Three lower bounds compared for a quadratic-plus-quartic potential in two dimensions

(a) A particle in two dimensions has H = −∇² + V with V = r⁴/5 + r²/4 (ħ²/2m = 1). E₀ is its lowest energy. Bound E₀ by a solvable potential, by a factorization and by Temple's inequality.
(b) E₀ is its lowest energy with angular momentum ℓ = 1. The rest is as in (a).

Bounds are rounded outwards (lower ones down, upper ones up), and energy variances are rounded up. Gaps, percentages and ratios of misses come from the rounded numbers as printed.

(a) The ground state has no node, so work among radial states. Here ∇²ψ = ψ″ + ψ′/r, with weight r.

The harmonic potential V₀ = 16r²/25 has levels eₙ = (4/5)(4n + 2). Since
  V − V₀ + 1/5 = r⁴/5 − 39r²/100 + 1/5 = (1/5)(r² − 1)² + r²/100 ≥ 0
min–max gives E₀ ≥ 8/5 − 1/5 = 7/5.

For real W(r), integrating ‖ψ′ + Wψ‖² by parts gives H = A†A + U, with A = d/dr + W and U = V + div W − W², where div W = W′ + W/r (it is enough to treat ψ that vanish near r = 0). As A†A ≥ 0, E₀ ≥ inf U, and a number lies under U if the difference can be written with no negative term. With W = br² + ar, U = (1/5 − b²)r⁴ − 2abr³ + (1/4 − a²)r² + 3br + 2a, and inf U is largest near a = 0.773 and b = 0.134. For W = 3r²/20 + 23r/30,
  div W = 9r/20 + 23/15 and W² = 9r⁴/400 + 23r³/100 + 529r²/900
  U = 71r⁴/400 − 23r³/100 − 76r²/225 + 9r/20 + 23/15
  U − 23/15 = 71r⁴/400 − 23r³/100 − 76r²/225 + 9r/20 = r(r − 4/3)²(71r/400 + 753/3100) + (1/2325)r(r − 13/2)² ≥ 0
so E₀ ≥ 23/15 > 1.5333.

Let E₁ be the next level in this sector. The harmonic potential V₀ = r² has levels eₙ = 4n + 2. Since
  V − V₀ + 3/4 = r⁴/5 − 3r²/4 + 3/4 = (3/16)(r² − 2)² + r⁴/80 ≥ 0
min–max gives E₁ ≥ 6 − 3/4 = 21/4. If E₁ ≥ ρ, then (H − E₀)(H − ρ) ≥ 0, so a state of mean energy η < ρ and variance σ² gives Temple's bounds η − σ²/(ρ − η) ≤ E₀ ≤ η.

For ψ = (1 + 3r²/8)φ with φ = e^(−3r²/4), (H − 2)ψ = (3r⁶/40 − 11r⁴/20 + 5r²/8 − 1/2)φ. Averaging over the normalized φ², ⟨rⁿ⁺²⟩/⟨rⁿ⟩ = (n + 2)/3, so ⟨r²⟩ = 2/3, ⟨r⁴⟩ = 8/9, ⟨r⁶⟩ = 16/9, ⟨r⁸⟩ = 128/27, ⟨r¹⁰⟩ = 1280/81 and ⟨r¹²⟩ = 5120/81. Then
  ‖ψ‖² = ⟨9r⁴/64 + 3r²/4 + 1⟩ = 1/8 + 1/2 + 1 = 13/8
  (ψ, (H − 2)ψ) = ⟨9r⁸/320 − 21r⁶/160 − 101r⁴/320 + 7r²/16 − 1/2⟩ = 2/15 − 7/30 − 101/360 + 7/24 − 1/2 = −53/90
  ‖(H − 2)ψ‖² = ⟨9r¹²/1600 − 33r¹⁰/400 + 317r⁸/800 − 61r⁶/80 + 301r⁴/320 − 5r²/8 + 1/4⟩ = 16/45 − 176/135 + 1268/675 − 61/45 + 301/360 − 5/12 + 1/4 = 1319/5400
so η = 2 + (−53/90)/(13/8) = 958/585 and σ² = (1319/5400)/(13/8) − (212/585)² < 0.019. Thus E₀ ≥ 958/585 − 0.019/(21/4 − 958/585) > 1.6323.

So 1.6323 ≤ E₀ ≤ 1.6377, a gap of 0.33% of the zero-point energy. Numerically (uncertified) E₀ ≈ 1.63554. On the same scale the lower bounds 1.4000, 1.5333 and 1.6323 miss it by 14%, 6.3% and 0.20%, and the upper by 0.13%. Here Temple's inequality comes 0.10224/0.00324 ≈ 32 times closer than the factorization.

(b) Writing ψ = re^(iθ)f(r) makes f a radial function in 4 dimensions, with ∇²f = f″ + 3f′/r and weight r³.

The harmonic potential V₀ = r² has levels eₙ = 4n + 4. Since
  V − V₀ + 45/64 = r⁴/5 − 3r²/4 + 45/64 = (1/5)(r² − 15/8)² ≥ 0
min–max gives E₀ ≥ 4 − 45/64 = 211/64.

For real W(r), integrating ‖f′ + Wf‖² by parts gives H = A†A + U, with A = d/dr + W and U = V + div W − W², where div W = W′ + 3W/r (it is enough to treat f that vanish near r = 0). With W = br² + ar, U = (1/5 − b²)r⁴ − 2abr³ + (1/4 − a²)r² + 5br + 4a, and inf U is largest near a = 0.870 and b = 0.140. For W = 3r²/20 + 13r/15,
  div W = 3r/4 + 52/15 and W² = 9r⁴/400 + 13r³/50 + 169r²/225
  U = 71r⁴/400 − 13r³/50 − 451r²/900 + 3r/4 + 52/15
  U − 52/15 = 71r⁴/400 − 13r³/50 − 451r²/900 + 3r/4 = r(r − 3/2)²(71r/400 + 9/400) + (1/4)r(r − 5/3)² + r²/2880 + 71r/14400 ≥ 0
so E₀ ≥ 52/15 > 3.4666.

The harmonic potential V₀ = 16r²/9 has levels eₙ = (4/3)(4n + 4). Since
  V − V₀ + 3 = r⁴/5 − 55r²/36 + 3 = (1/5)(r² − 275/72)² + 427/5184 ≥ 0
min–max gives E₁ ≥ 32/3 − 3 = 23/3.

For f = (1 + 3r²/8)φ with φ = e^(−3r²/4), (H − 4)f = (3r⁶/40 − 11r⁴/20 + r² − 1)φ. Averaging over the normalized φ², ⟨rⁿ⁺²⟩/⟨rⁿ⟩ = (n + 4)/3, so ⟨r²⟩ = 4/3, ⟨r⁴⟩ = 8/3, ⟨r⁶⟩ = 64/9, ⟨r⁸⟩ = 640/27, ⟨r¹⁰⟩ = 2560/27 and ⟨r¹²⟩ = 35840/81. Then
  ‖f‖² = ⟨9r⁴/64 + 3r²/4 + 1⟩ = 3/8 + 1 + 1 = 19/8
  (f, (H − 4)f) = ⟨9r⁸/320 − 21r⁶/160 − 7r⁴/40 + 5r²/8 − 1⟩ = 2/3 − 14/15 − 7/15 + 5/6 − 1 = −9/10
  ‖(H − 4)f‖² = ⟨9r¹²/1600 − 33r¹⁰/400 + 181r⁸/400 − 5r⁶/4 + 21r⁴/10 − 2r² + 1⟩ = 112/45 − 352/45 + 1448/135 − 80/9 + 28/5 − 8/3 + 1 = 59/135
so η = 4 + (−9/10)/(19/8) = 344/95 and σ² = (59/135)/(19/8) − (36/95)² < 0.0405. Thus E₀ ≥ 344/95 − 0.0405/(23/3 − 344/95) > 3.6110.

So 3.6110 ≤ E₀ ≤ 3.6211, a gap of 0.28% of the height above the bottom of the well. Numerically (uncertified) E₀ ≈ 3.61769. On the same scale the lower bounds 3.2968, 3.4666 and 3.6110 miss it by 8.9%, 4.2% and 0.18%, and the upper by 0.094%. Here Temple's inequality comes 0.15109/0.00669 ≈ 23 times closer than the factorization.